Two qubits with Heisenberg exchange, and one mode with anisotropic coupling

With Pauli matrices X, Y, Z and an untruncated oscillator a, in units of a's quantum,
H = 0.25(Z₁ + Z₂) − 0.5(X₁X₂ + Y₁Y₂ + Z₁Z₂) + a†a + [(X₁ + X₂ + 0.5i(Y₁ + Y₂))a† + h.c.].
Bound the ground energy E from below, by sums of squares and by constraints on the ground state's moments.

Bounds are rounded outwards (lower ones down, upper ones up). Gaps and percentages come from the printed numbers, unless stated otherwise.

H is real and commutes with Z₁Z₂(−1)^(a†a) and the relabelling (2 → 1, 1 → 2). A Ritz state with up to 20 quanta gives E ≤ −4.60421, which is S ≈ 3.60 below the uncoupled level at −1.000. Dropping the square A†A with A = X₁ + X₂ + 0.5i(Y₁ + Y₂) + a leaves −2.5 + 1.25(Z₁ + Z₂) − 2.5X₁X₂ − Y₁Y₂ − 0.5Z₁Z₂, so E ≥ −5.9155, a gap of 0.36 S.

Any other squares A†A may be dropped too, if what remains acts on the qubits alone. Letting A combine a, a† and qubit operators of the same symmetry gives −4.8459, closing 82% of that gap. Further terms in A, the best pair first, with the runners-up in brackets:
X₁X₂a and X₁X₂a†: −4.8372, 82% closed (in their place, the pair with Z₁Z₂a would reach about −4.8385 and that with Y₁Y₂a −4.8397).

Pruned and rounded, such a certificate is H = R + Σ Qᵢⱼvᵢ†vⱼ, with Q positive semidefinite and given by its lower triangle:
v = (X₁ + X₂, i(Y₁ + Y₂), X₁Z₂ + Z₁X₂, a, a†),
Q = [1.015; −0.061, 0.318; 0.049, −0.25, 0.199; 0.681, 0.251, −0.197, 0.73; 0.319, −0.249, 0.197, 0, 0.27].
Expanding reproduces H's terms with oscillators, here up to adjoints and relabelling:
X₁a: 0.681 + 0.319 = 1
iY₁a: −0.251 − 0.249 = −0.5
a†a: 0.73 + 0.27 = 1
X₁Z₂a: −0.197 + 0.197 = 0
What remains is R = −3.334 + 0.03(Z₁ + Z₂) − 1.53X₁X₂ − 1.534Y₁Y₂ − 1.5Z₁Z₂, whose lowest eigenvalue gives E ≥ −4.898. This short version closes 78% of the first gap.

Allowing every A that is linear in the oscillator is the same as minimizing ⟨H⟩ over moments of degree 2 with all ⟨A†A⟩ ≥ 0, and gives −4.6167. An eigenstate also has ⟨[H, O]⟩ = 0, which that optimum violates. Of the most violated cases, these four gain most, with shares from unrounded bounds:
[H, iY₁Z₂a] = 0.5Z₂ − 0.5iY₁X₂ + Y₁Y₂ − Z₁Z₂ − X₁a + X₂a + 0.5X₁Z₂a − iY₁Z₂a + i(Y₁X₂a² − Y₁X₂a†a) + 2(Y₁Y₂a² + Y₁Y₂a†a − Z₁Z₂a² − Z₁Z₂a†a) has the mean 0.0059. Imposed alone, it closes under 1% of what is left.
[H, X₁a] = −1 + 0.5Z₁ − X₁X₂ − 0.5iX₁Y₂ − X₁a + 0.5iY₁a − i(Y₁Z₂a − Z₁Y₂a) − Z₁a² + Z₁a†a has the mean 0.14. Imposed alone, it closes under 1% of what is left.
[H, X₁Z₂a] = −Z₂ − 0.5(X₁X₂ − Z₁Z₂) − iX₁Y₂ − i(Y₁a − Y₂a) − X₁Z₂a + 0.5iY₁Z₂a + X₁X₂a² − X₁X₂a†a − Z₁Z₂a² + Z₁Z₂a†a − 2i(X₁Y₂a² + X₁Y₂a†a) has the mean −0.22. Imposed alone, it closes under 1% of what is left.
[H, iY₁a] = 0.5 − Z₁ − iY₁X₂ + 0.5Y₁Y₂ + 0.5X₁a − iY₁a − X₁Z₂a + Z₁X₂a − 2(Z₁a² + Z₁a†a) has the mean 0.27. Imposed alone, it closes under 1% of what is left.
A ground state has ⟨O†[H, O]⟩ ≥ 0 as well, since O cannot lower its energy. One case limits the fourth moment:
O = a²: ⟨2(X₁a†²a + X₂a†²a) + i(Y₁a†²a + Y₂a†²a) + 2a†²a²⟩ ≤ 0.

In the table O runs over the products whose commutator fits the degree, and ⟨Oᵢ†[H, Oⱼ]⟩ is a positive matrix.
constraints | moments | lower bound | gap/S | time
degree 2: squares | 19 | −4.6167 | 0.0035 | 10 ms
and [H, O] | 19 | −4.6167 | 0.0035 | 10 ms
and O†[H, O] | 19 | −4.6167 | 0.0035 | 30 ms
degree 4: squares alone | 44 | −4.6167 | 0.0035 | 20 ms
and O†[H, O] for O = a² | 44 | −4.6166 | 0.0034 | 20 ms
and [H, O] | 44 | −4.6097 | 0.0015 | 20 ms
and O†[H, O] | 44 | −4.60514* | 2.6e-4 | 60 ms
*Proved, but the solver was too inaccurate to tell whether these constraints give more.
Squares of degree 4 alone gain nothing, as their quartic terms cannot cancel. The solver's residuals are bounded with the ground state's ‖aᵏψ‖ ≤ 3ᵏ, which follows from taking those powers for O. Maximizing ⟨H⟩ under the last row's constraints gives E ≤ −4.5967 with no trial state.

With ⟨H⟩ held below the Ritz bound, the sixth row encloses these moments of the equal mixture of ground states:
moment | first row's optimum (uncertified) | proved
⟨Z₁⟩ | −0.106 | [−0.12, −0.09]
⟨X₁X₂⟩ | 0.961 | [0.95, 0.97]
⟨Y₁Y₂⟩ | 0.021 | [0.020, 0.027]
⟨Z₁Z₂⟩ | 0.019 | [0.01, 0.03]
⟨X₁a⟩ | −1.925 | [−1.95, −1.89]
⟨iY₁a⟩ | 0.094 | [0.08, 0.10]
⟨a²⟩ | 3.755 | [3.70, 3.82]
⟨a†a⟩ | 3.822 | [3.71, 3.90]